A two-dimensional donor at the focus of a hard ellipse

Let r₁ and r₂ be the distances from z = −0.25 and z = 0.25 on the axis. An electron is kept to r₁ + r₂ < 1, with ψ = 0 on the boundary and H = −½∇² − 1/r₂, in effective atomic units. Enclose E, the lowest level that is odd in y, in the continuum (y, z) plane.

Bounds are rounded outwards (lower ones down, upper ones up), as are the least and greatest ratios before they are added. Gaps come from the printed numbers.

Removing the wall gives E ≥ −2/9. The disc of radius 0.25 about the nucleus fits inside, so a local-energy bound in it gives E ≤ 109.2. The disc of radius 0.75 contains the cavity, so a local-energy bound in it gives E ≥ 10.2685.

With ξ, η = (r₁ ± r₂)/0.5 and ψ = y f(ξ)g(η), 2r₁r₂(H − ε)ψ/ψ = α(ξ) + β(η), where
  αf = (1 − ξ²)f″ − 3ξf′ − (0.125εξ² + ½ξ)f,
  βg = (η² − 1)g″ + 3ηg′ + (0.125εη² − ½η)g.
For positive f and g that vanish at the wall, min α + min β ≥ 0 proves E ≥ ε, and max α + max β ≤ 0 proves E ≤ ε, since (H − ε)ψ/ψ then has one sign (Barta). Put ξ = 1 + t in f and η = 1 − 2t in g, with derivatives in t from now on. When a quotient's numerator and denominator are expanded in t^j(1 − t)^(n − j), it is a weighted mean of the ratios of their coefficients.

At ε = 32:
  αf = −(2t + t²)f″ − (3 + 3t)f′ − (4.5 + 8.5t + 4t²)f, and a finite α needs f″(1) = −2f′(1),
  f = (1 − t)(11 − 3t − 3t² + t³) = 11 − 14t + 4t³ − t⁴,
  α = (−7.5 + 4t − 5t² + 9t³ + 3.5t⁴ − 4t⁵)/(11 − 3t − 3t² + t³),
  with ratios −7.5/11 ≈ −0.682, −33.5/52 ≈ −0.644, −64/95 ≈ −0.674, −57/84 ≈ −0.679, −15/36 ≈ −0.417, 0/6 ≈ 0.000.
  βg = −(t − t²)g″ − (1.5 − 3t)g′ + (3.5 − 15t + 16t²)g,
  g = 4 + 7t − 5t² − 9t³ + 7t⁴ − t⁵,
  β = (3.5 + 10.5t − 4t² − 105.5t³ + 275t⁴ − 287.5t⁵ + 127t⁶ − 16t⁷)/(4 + 7t − 5t² − 9t³ + 7t⁴ − t⁵),
  with ratios 3.5/4 ≈ 0.875, 35/35 ≈ 1.000, 132.5/121 ≈ 1.095, 154.5/211 ≈ 0.732, 145.5/201 ≈ 0.724, 95.5/105 ≈ 0.910, 22.5/28 ≈ 0.804, 3/3 ≈ 1.000.
Since −0.69 + 0.72 > 0, E ≥ 32.

At ε = 36:
  αf = −(2t + t²)f″ − (3 + 3t)f′ − (5 + 9.5t + 4.5t²)f,
  f = (1 − t)(7 − t − 3t² + t³) = 7 − 8t − 2t² + 4t³ − t⁴,
  α = (−11 + 6.5t − 7t² + 4t³ + 4t⁴ − 4.5t⁵)/(7 − t − 3t² + t³),
  with ratios −11/7 ≈ −1.5714, −48.5/34 ≈ −1.4265, −91/63 ≈ −1.4444, −88/56 ≈ −1.5714, −38/24 ≈ −1.5833, −8/4 ≈ −2.0000.
  βg = −(t − t²)g″ − (1.5 − 3t)g′ + (4 − 17t + 18t²)g,
  g = 3 + 6t − 5t² − 6t³ + 4t⁴,
  β = (3 + 16t − 45t² + 7t³ + 124t⁴ − 176t⁵ + 72t⁶)/(3 + 6t − 5t² − 6t³ + 4t⁴),
  with ratios 3/3 ≈ 1.0000, 34/24 ≈ 1.4167, 80/70 ≈ 1.1429, 47/94 ≈ 0.5000, 80/61 ≈ 1.3115, 11/18 ≈ 0.6111, 1/2 ≈ 0.5000.
Since −1.426 + 1.417 < 0, E ≤ 36.

Polynomials fitted to flatten α and β do better, and are checked exactly. Numerical solutions guide the fits and each ε. The ranges are taken at ε ≈ E, and gaps are relative to the rise 33.5 above the free level.
degree | range of α | range of β | lower | upper | relative gap | seconds
2 | 1.5 | 0.76 | 27 | 49 | 0.66 | 0.2
3 | 1.3 | 0.50 | 28 | 42 | 0.42 | 0.2
4 | 0.027 | 0.047 | 33.00 | 33.41 | 0.012 | 0.1
6 | 1.2e-4 | 0.0014 | 33.2272 | 33.2352 | 2.4e-4 | 0.1
8 | 6.4e-7 | 2.3e-5 | 33.23113 | 33.23127 | 4.2e-6 | 0.2
11 | 8.2e-10 | 4.9e-8 | 33.23119836 | 33.23119864 | 8.4e-9 | 0.2
15 | 1.3e-14 | 1.4e-12 | 33.231198498600 | 33.231198498614 | 4.2e-13 | 0.5
α and β approach the separation constants −0.9081 and 0.9081 (uncertified).

Varying the wall's ξ:
wall's ξ | lower | upper
1.7 | 52.91355 | 52.91356
2 | 33.23119 | 33.23120
2.4 | 20.54296 | 20.54297
2.8 | 13.90238 | 13.90239